Beyond T2 with three-electron density matrices: 1,2-difluoroethane (FCH₂CH₂F) with C1–C2 at 2.2 Å, (6e, 6o)

The model geometry is C2h, with these bond lengths in Å: C1–F1, C2–F2 1.37; C1–C2 1.53; C1–H1, C1–H2, C2–H3, C2–H4 1.09. Angles: F1–C1–C2 109°, H1–C1–C2 111°. Dihedrals: H1–C1–C2–F2 −62°, F1–C1–C2–F2 180°. From there C1–C2 is set to 2.2 Å, the pieces moving rigidly. H is the Coulomb Hamiltonian of 6 electrons in the 6 natural orbitals of a ¹Ag CASSCF/6-31G solution, with 14 inner orbitals (5 ag, 2 bg, 2 au, 5 bu) kept full. This finite model is defined by its integrals in double precision, and its lower bounds say nothing about the continuum.

Orbitals (C2h labels; main atomic weights):
1 (bu): σ(C–F); F 2p 69%, C 2p 24%
2 (ag): σ(C–F); F 2p 70%, C 2p 23%
3 (ag): σ(C1–C2); C 2p 83%, C 2s 14%
4 (bu): σ*(C1–C2); C 2p 76%, C 2s 19%
5 (bu): σ*(C–F); C 2p 50%, F 2p 23%, non-valence 10%
6 (ag): σ*(C–F); C 2p 49%, F 2p 23%

The determinant Φ with occupations |222000⟩ lies at −276.7285 hartree. E is H's lowest singlet eigenvalue, in millihartree (mEh) from there, and −E will be called the correlation energy. How much of the gap that the two-electron conditions leave do the four three-electron conditions close, and which of them matter?

Energy bounds are rounded outwards (lower ones down, upper ones up). The gaps and percentages that follow come from the printed numbers.

⟨H⟩ is linear in the one- and two-electron density matrices (the moments), so its minimum under conditions that every state obeys is a lower bound, here certified in interval arithmetic. The minimizing moments are called the optimum. With annihilators a, occupations n = a†a and their total N, ⟨B†B⟩ ≥ 0 for any linear combination B of monomials aa (D), a†a† (Q) or a†a (G). For aaa (T1) or a†aa (T2), the three-electron terms cancel in ⟨B†B + BB†⟩ ≥ 0. The moments are spin-invariant, and obey the sum rules ⟨X(N − 6)⟩ = ⟨XS_z⟩ = 0 for X = 1 or a†a.

Full CI (92 ¹Ag functions) gives a state Ψ with the leading weights |222000⟩ 0.912, |220200⟩ 0.060, |112011⟩ 0.011, |202020⟩ 0.0029, |022020⟩ 0.0028, |202002⟩ 0.0028. Ψ proves E ≤ −98.6614 and is numerically exact, so a lower bound's gap to that is its own slack. With two-electron moments alone:
conditions | E ≥ | gap | gap over −E | seconds
DQG | −101.17 | 2.5086 | 2.5% | 0.08
DQG+T1 | −99.171 | 0.5096 | 0.52% | 0.2
DQG+T1+T2 | −98.6929 | 0.0315 | 0.032% | 0.7

T1 and T2 each ask only that a sum of two squares be positive. With three-electron moments as further unknowns, each square can be held positive alone: ⟨B†B⟩ ≥ 0 for B of type aaa (D3) and a†a†a† (Q3), which add up to T1, and a†aa (E3) and a†a†a (F3), which add up to T2. The sum rules, now also with X = a†a†aa, tie the 20 electron triples to the 15 pairs. The unknowns grow from 201 to 1,571, and the new conditions are matrices of these sizes, by spatial symmetry.
operators | ag | bu
D3, Q3, spin 1/2 | 35 | 35
D3, Q3, spin 3/2 | 10 | 10
E3, F3, spin 1/2 | 108 | 108
E3, F3, spin 3/2 | 45 | 45

Each line below adds some of them to DQG+T1+T2. An eigenvalue is the least value of a condition's mean square over B with coefficients of norm 1, and the last column has those below −10⁻⁵ of the conditions left out, at the optimum found. That optimum is uncertified. Its three-electron moments do not enter ⟨H⟩ and need not be unique, so one violated inequality can sometimes be mended at no cost, even where the whole condition cannot.
added | E ≥ | gap over −E | share of the DQG+T1+T2 gap closed | seconds | eigenvalues
D3 and Q3 | −98.6928 | 0.032% | 0.3% | 5.2 | E3 −0.00073, F3 −0.00075
E3 | −98.6623 | 0.00091% | 97% | 5.6 | Q3 −0.00012, F3 −0.00012
F3 | −98.6630 | 0.0016% | 95% | 6.4 | D3 −0.00008, E3 −0.00009
E3 and F3 | −98.6617 | 0.00030% | 99.0% | 8.1 | –
all four | −98.6617 | 0.00030% | 99.0% | 8.2 | –

With D3 and Q3, the optimum violates F3, for example on orbitals 1, 2 [σ(C–F)] and 6 [σ*(C–F)]. Take B₁ = a†₂↑a†₆↓a₁↓ and B₂ = a†₁↑a†₂↑a₆↑.
rounded mean of | Ψ | optimum
B₁†B₁ = n₁↓(1−n₂↑)(1−n₆↓) = n₁↓ − n₁↓n₂↑ − n₁↓n₆↓ + n₁↓n₂↑n₆↓ | 0.00391 | 0.00392
B₂†B₂ = (1−n₁↑)(1−n₂↑)n₆↑ | 0.00017 | 0.00008
B₁†B₂ = −(1−n₂↑)a†₁↑a†₁↓a₆↓a₆↑ | 0.00078 | 0.00079
In the last column the cross term's size exceeds the Cauchy–Schwarz limit √(0.00392×0.00008) = 0.00056. For B = B₁ − 4B₂, ⟨B†B⟩ = 0.00392 + 16×0.00008 − 8×0.00079 = −0.00112, against 0.00039 in Ψ. T2 lets this pass, because the optimum's ⟨BB†⟩ is about 15, which makes up for it. Imposing this 2×2 block alone gains next to nothing.

The optima can be compared with Ψ. In this selection, n with no arrow counts both spins, and S is an orbital's spin.
rounded mean of | Ψ | all four | DQG+T1+T2 | DQG
n₁ | 1.974 | 1.974 | 1.974 | 1.973
n₂ | 1.974 | 1.974 | 1.973 | 1.972
n₃ | 1.873 | 1.873 | 1.873 | 1.871
n₄ | 0.127 | 0.127 | 0.127 | 0.129
n₅ | 0.027 | 0.027 | 0.027 | 0.029
n₆ | 0.026 | 0.026 | 0.026 | 0.026
a†₄↑a†₄↓a₃↓a₃↑ | −0.240 | −0.240 | −0.240 | −0.242
a†₅↑a†₅↓a₂↓a₂↑ | −0.055 | −0.055 | −0.055 | −0.055
a†₅↑a†₅↓a₁↓a₁↑ | −0.054 | −0.054 | −0.055 | −0.053
S₁·S₂ | −0.009 | −0.009 | −0.009 | −0.010
S₅·S₆ | −0.009 | −0.009 | −0.009 | −0.009

So −98.6617 ≤ E ≤ −98.6614. The three-electron conditions close the gap to 0.0003 mEh, for 12 times the run time.